Barta's bound for the Heisenberg model on a 2×6 grid

For 12 spins 1/2, H = Σ Sᵢ·Sⱼ over 16 bonds: 1–2, 1–7, 2–3, 2–8, 3–4, 3–9, 4–5, 4–10, 5–6, 5–11, 6–12, 7–8, 8–9, 9–10, 10–11, 11–12. Bound the lowest energy E with total Sᶻ = 0, and the step from E to the lowest energy with Sᶻ = 1.

Bounds are rounded outwards (lower ones down, upper ones up) unless marked “about”. Errors and the step's range come from the printed bounds.

Rotating the sublattice {1,3,5,8,10,12} by π about z (Marshall) makes every exchange element −1/2, so E ≥ min Hψ/ψ for any ψ > 0 on the 924 configurations with 6 spins down. By Lieb–Mattis the ground state has spin (6 − 6)/2 = 0, so E is its energy. If a counts antiparallel bonds, ψ = 1 has Hψ/ψ = 4 − a. As a is at most 16 and averages 16×2×6×6/(12×11) = 96/11, −12 ≤ E ≤ −4.727.

Take ψ = tᵃ with t = 1.32. Exchanging an antiparallel bond's spins adds −½t^(the change in a) to the diagonal energy. The worst configuration at each a:
a | configurations | down spins of the worst | Hψ/ψ
16 | 2 | {2,4,6,7,9,11} | −4 − ½(2t⁻² + 4t⁻³ + 10t⁻⁴) ≥ −7.091
14 | 10 | {1,4,6,8,9,11} | −3 − ½(2 + 2t⁻¹ + 4t⁻² + 2t⁻³ + 4t⁻⁴) ≥ −6.999
13 | 8 | {2,4,5,7,9,11} | −2.5 − ½(t³ + t + 4t⁻² + 2t⁻³ + 5t⁻⁴) ≥ −6.717
12 | 48 | {2,3,6,7,10,11} | −2 − ½(6 + 4t⁻¹ + 2t⁻²) ≥ −7.090
11 | 80 | {1,4,5,8,9,11} | −1.5 − ½(t³ + t + 3 + 2t⁻¹ + 4t⁻²) ≥ −6.716
10 | 154 | {1,6,8,9,10,11} | −1 − ½(2t⁴ + 2 + 4t⁻¹ + 2t⁻²) ≥ −7.126
9 | 200 | {2,3,4,5,7,11} | −0.5 − ½(t⁴ + t³ + t² + t + 2 + 2t⁻¹ + t⁻²) ≥ −6.744
8 | 186 | {2…7} | −½(3t⁴ + t² + 1 + 2t⁻¹ + t⁻²) ≥ −6.970
7 | 136 | {1,3…7} | 0.5 − ½(2t⁴ + t³ + 2t² + t + 1) ≥ −6.589
6 | 66 | {1…6} | 1 − ½(4t⁴ + 2t²) ≥ −6.815
5 | 24 | {1,2,5,6,7,8} | 1.5 − ½(2t⁴ + 3t²) ≥ −4.150
4 | 8 | {2,3,4,8,9,10} | 2 − ½(2t⁴ + 2t³) ≥ −3.336
2 | 2 | {1,2,3,7,8,9} | 3 − ½(2t⁴) ≥ −0.036
So E ≥ −7.126. Raising t worsens the row a = 10, and lowering it a = 16. Numerically, those values of a hold 13% and 16% of the true state's weight.

For comparison, H is the sum of the stars of 2 and 3 bonds around {1,3,5,8,10,12}, with the minima −(2 + 2)/4 and −(3 + 2)/4, so E ≥ −2×1 − 4×1.25 = −7.

The eigenvector certifies −6.60348 ≤ E ≤ −6.60347. Barta's and Rayleigh's bounds, each optimized, with parameters counted after symmetry and errors relative to that upper end:
  tᵃ (1 parameter): −7.109 (7.7%) and −6.282 (4.9%)
  a factor per bond (6 parameters): −6.954 (5.3%) and −6.347 (3.9%)
  + pairs at distance 2 (11 parameters): −6.839 (3.6%) and −6.544 (0.90%)
  + all pairs (18 parameters): −6.757 (2.3%) and −6.5975 (0.090%)
Rayleigh's best t is about 1.471, and at its unrounded value Barta's bound is about −10.5.

With 5 spins down, such functions give [−6.158, −5.904]. So by them alone the singlet–triplet gap lies between −6.158 + 6.5975 = 0.4395 and −5.904 + 6.757 = 0.853. That sector's eigenvector certifies [−5.92351, −5.92350], and the two eigenvectors narrow the difference to [0.67996, 0.67998].